A one-dimensional cluster ABC with contact forces

The real line holds one particle A of mass 2, one particle B of mass 3 and one particle C of mass 2. H = Σpᵢ²/2mᵢ + Σgᵢⱼδ(xᵢ − xⱼ) over three pairs (ħ = 1), where g(AB) = −1, g(AC) = −1 and g(BC) = 0. Is ABC stable, and where is the bottom E of its spectrum?

Decimal bounds, including those on the margin of stability, are rounded outwards (lower ones down, upper ones up). Percentages come from the printed bounds.

A pair of reduced mass μ has the cusp exp(−κ|x|), with κ = −μg: κ(AB) = 1 × 6/5 = 6/5, κ(AC) = 1 × 1 = 1 and κ(BC) = 0 × 6/5 = 0. So AB is bound at −½ × 6/5 × 1 = −3/5 and AC is bound at −½ × 1 × 1 = −1/2.

Hall–Post: the internal kinetic energy is the sum of the pairs' relative ones with weights (mᵢ + mⱼ)/7, and each weight divides that pair's energy. That gives E ≥ −(3/5)/(5/7) − (1/2)/(4/7) = −343/200 = −1.7150.

Barta: E is at least the least Hψ/ψ of any positive ψ. The product ψ of the three cusps cancels every δ, and decays in each gap at the rate a = Σκ of the pairs spanning it. With vᵢ = −∂ᵢ ln ψ/mᵢ, the three orderings up to reflection have
ordering | a | v | Hψ/ψ = −Σ½mv² | probability
ABC | 11/5, 1 | −11/10, 2/5, 1/2 | −121/100 − 6/25 − 1/4 = −17/10 | 3/11
ACB | 11/5, 6/5 | −11/10, 1/2, 2/5 | −121/100 − 1/4 − 6/25 = −17/10 | 5/22
BAC | 6/5, 1 | −2/5, 1/10, 1/2 | −6/25 − 1/100 − 1/4 = −1/2 | 1/2
The least value, in ABC and ACB, proves E ≥ −17/10 = −1.7000. The probabilities go as 1/Πa, and averaging gives E ≤ −11/10 = −1.1000.

The v need not be a gradient. Squaring ∂ᵢ + mᵢvᵢ proves E ≥ −max Σ½mv² whenever the separation speeds of two neighbours, before and after their exchange, add up to at least −2g: 2 for AB, 2 for AC and 0 for BC. The optimum rounds to this, with v reversed and negated in mirror images.
ordering | v | Σ½mv²
ABC | −0.92, 0.33, 0.42 | 1.18615
ACB | −0.93, 0.42, 0.33 | 1.20465
BAC | −0.61, 0.14, 0.79 | 1.20185
In BAC, for instance, BA has 0.75 + 1.25 = 2 with ABC and AC has 0.65 + 1.35 = 2 with BCA. Hence E ≥ −1.20465.

For an upper bound, let the rate in a gap depend freely on the two groups that it separates: a = 2 for A–BC, 1.4 for B–AC and 1.2 for C–AB.
ordering | probability | v | Σ½mv² | contacts Σga
ABC | 0.3043 | −1, 4/15, 0.6 | 1.467 | −2
ACB | 0.2609 | −1, 0.3, 7/15 | 1.417 | −2
BAC | 0.4348 | −7/15, 0.1, 0.6 | 0.6967 | −1.4 − 1.2 = −2.6
The unrounded entries give E ≤ −1.1420, and sums of 3, 8 and 24 such functions give −1.1508, −1.1582 and −1.1593 (0.60 s).

Against E ≤ −1.1593, relative gaps are 48% for Hall–Post, 47% for Barta and 3.3% for the unrounded v, whose bound is −1.1972 (9 ms). Uncertified, the optimum's multipliers (and the trial state) give probability 0.351 (0.408) to BAC, 0.350 (0.323) to ABC and 0.299 (0.269) to ACB, while ⟨δ⟩ is 1.29 (1.26) for AB, 1.10 (1.06) for AC and 0.59 (0.70) for BC.

Thresholds are −3/5 for C + AB, −1/2 for B + AC and 0 for A + BC. So ABC is stable, by at least 0.5593 and at most 0.5972, against C + AB.